Bounds on the magnetization curve of the spin-1/2 Heisenberg antiferromagnet on the square-octagon lattice with the short diagonals of its octagons, J = (1/2, 1, 1/3)

Spins 1/2 sit on the infinite square-octagon lattice with the short diagonals of its octagons. Its 2D cell has four sites (A1 to A4), and A4(1,0) is A4 shifted by (1,0) cells. Each cell's 14 bonds form three symmetry classes:
class 1, J₁ = 1/2: A1–A2, A1–A4(1,0), A2–A3, A3–A4(1,0) (making squares)
class 2, J₂ = 1: A1–A3(0,−1), A2–A4 (making dimers)
class 3, J₃ = 1/3: A1–A2(1,0), A1–A2(0,−1), A1–A4, A1–A4(1,−1), A2–A3(−1,0), A2–A3(0,−1), A3–A4, A3–A4(1,1) (short diagonals, making separate nets)
H = Σ J Sᵢ·Sⱼ − h Σ Sᶻᵢ counts each bond once, with ħ = 1. Bound the ground-state energy per site e at every h ≥ 0, and the field h* at which all spins become polarized.

Decimal bounds and ranges are rounded outwards (lower ends down, upper ends up), the cone's coefficient of sin²θ up and its highest h down. Gaps come from the rounded bounds.

Let c₁, c₂, c₃ be the mean of ⟨S·S⟩ over each class, and m that of ⟨Sᶻ⟩. Then e = (1/2)c₁ + (1/2)c₂ + (2/3)c₃ − hm. A piece with total spin T has Tᶻ ≤ T, so any rising line under its levels, plotted against T, is an operator inequality in Tᶻ. Averaged over the piece's symmetry copies, it holds for these means in any state. S₁, S₂, … are a piece's spins as listed, and a sum of spins shares its letter with its quantum number.

The bond A1–A2 has levels −3/4, 1/4 at T = 0, 1, so c₁ ≥ max[−3/4, 2m − 3/4].
The bond A1–A3(0,−1) likewise gives c₂ ≥ max[−3/4, 2m − 3/4].
The bond A1–A2(1,0) likewise gives c₃ ≥ max[−3/4, 2m − 3/4].
(a) On the triangle {A1, A2, A4}, T = S₁+S₂+S₃ gives S₁·S₂ + S₁·S₃ + S₂·S₃ = (1/2)T(T+1) − 9/8. Its lowest level for each T is −3/4, 3/4 at T = 1/2, 3/2, and Tᶻ averages to 3m. So
  c₁ + c₂ + c₃ ≥ max[−3/4, (9/2)m − 3/2].
(b) On the 5-site piece {A1, A3, A2(1,0), A2, A4}, K = S₁+S₂, L = S₄+S₅, M = S₃+L and T = K+M give 2K·M + 3S₄·S₅ = T(T+1) − M(M+1) + (3/2)L(L+1) − K(K+1) − 9/4. Its lowest level for each T is −17/4, −5/4, 15/4 at T = 1/2, 3/2, 5/2, and Tᶻ averages to 5m. So
  4c₁ + 3c₂ + 8c₃ ≥ max[−17/4, 15m − 23/4, 25m − 35/4].

Minimizing e under these, with c₁ ≤ 1/4, c₂ ≤ 1/4, c₃ ≤ 1/4 and |m| ≤ 1/2, gives a broken line:
h | optimal c₁, c₂, c₃ | optimal m | e ≥
0 to 17/24 | 1/4, −11/20, −9/20 | 1/10 | −9/20 − (1/10)h
17/24 to 53/24 | −1/6, −5/12, −1/6 | 1/6 | −29/72 − (1/6)h
53/24 to 31/12 | 5/36, −7/36, −7/36 | 5/18 | −17/108 − (5/18)h
above 31/12 | 1/4, 1/4, 1/4 | 1/2 | 5/12 − (1/2)h
As e is concave in h, and its slope is at least −1/2, only the corners need proof, each by a positive combination of the inequalities:
  h = 0: e = (1/30)(−c₁) + (2/5)(c₁ + c₂ + c₃) + (1/30)(4c₁ + 3c₂ + 8c₃) ≥ −1/120 − 3/10 − 17/120 = −9/20
  h = 17/24: e = (1/24)(c₂ − 2m) + (1/3)(c₁ + c₂ + c₃) + (1/24)(4c₁ + 3c₂ + 8c₃ − 15m) ≥ −1/32 − 1/4 − 23/96 = −25/48
  h = 53/24: e = (1/24)(c₂ − 2m) + (1/6)(2c₁ + 2c₂ + 2c₃ − 9m) + (1/24)(4c₁ + 3c₂ + 8c₃ − 15m) ≥ −1/32 − 1/2 − 23/96 = −37/48
  h = 31/12: e = (1/6)(c₃ − 2m) + (1/4)(2c₁ + 2c₂ + 2c₃ − 9m) ≥ −1/8 − 3/4 = −7/8

Trial states give upper bounds. In the cone state the spins have azimuth 0° at A1, 60° at A2, 0° at A3, 210° at A4, advancing by 90° and 180° per cell along the axes, and one polar angle θ. So e ≤ −0.1679 sin²θ + (5/12) cos²θ − (1/2)h cos θ, which is least at cos θ ≈ 0.4277 h, up to 1.
State 1 has each class-2 bond at its lowest level with T = Tᶻ = 0: c₁ = 0, c₂ = −3/4, c₃ = 0 and m = 0, so e ≤ −3/8.
State 2 has each class-1 square at its lowest level with T = Tᶻ = 1, shared equally by its sites: c₁ = −1/4, c₂ = 1/16, c₃ = 1/16 and m = 1/4, so e ≤ −5/96 − (1/4)h.
State 3 has all spins up: c₁ = 1/4, c₂ = 1/4, c₃ = 1/4 and m = 1/2, so e ≤ 5/12 − (1/2)h.

The pieces are added one at a time below. Gaps are relative to 0.375, the size of the trial energy at h = 0. The last column is what the inequalities allow once e is at most the trial energy, before that is rounded.
h | e ≥ from bonds | with (a) | with (b) | e ≤ | gap | m over its saturated value
0 | −1.250 | −0.500 | −0.450 | −0.375 (state 1) | 20% | ≤ 0.36
0.5 | −1.250 | −0.528 | −0.500 | −0.375 (state 1) | 33% | ≤ 0.47
1 | −1.250 | −0.612 | −0.570 | −0.375 (state 1) | 52% | ≤ 0.64
1.5 | −1.250 | −0.695 | −0.653 | −0.427 (state 2) | 60% | ≤ 0.83
2 | −1.250 | −0.778 | −0.737 | −0.595 (cone) | 38% | 0.14 to 0.96
2.5 | −1.250 | −0.862 | −0.852 | −0.833 (state 3) | 5.1% | 0.42 to 1.00

Above h = 31/12 the lower bound equals the polarized state's energy, so h* ≤ 31/12. The cone is lower than that state up to h = 2.338. Small tilts εu, with u = −2, 5, −2, −5 on A1, A2, A3, A4 and reversed with each step along the first axis, do better. As Σ(uᵢ − uⱼ)² is 196, 100 and 232 by class, they change a cell's energy by ε²/2 times hΣSᵢuᵢ² − ΣJSᵢSⱼ(uᵢ − uⱼ)² = 29h − 413/6, which is negative for h < 413/174. So 2.373 ≤ h* ≤ 2.584.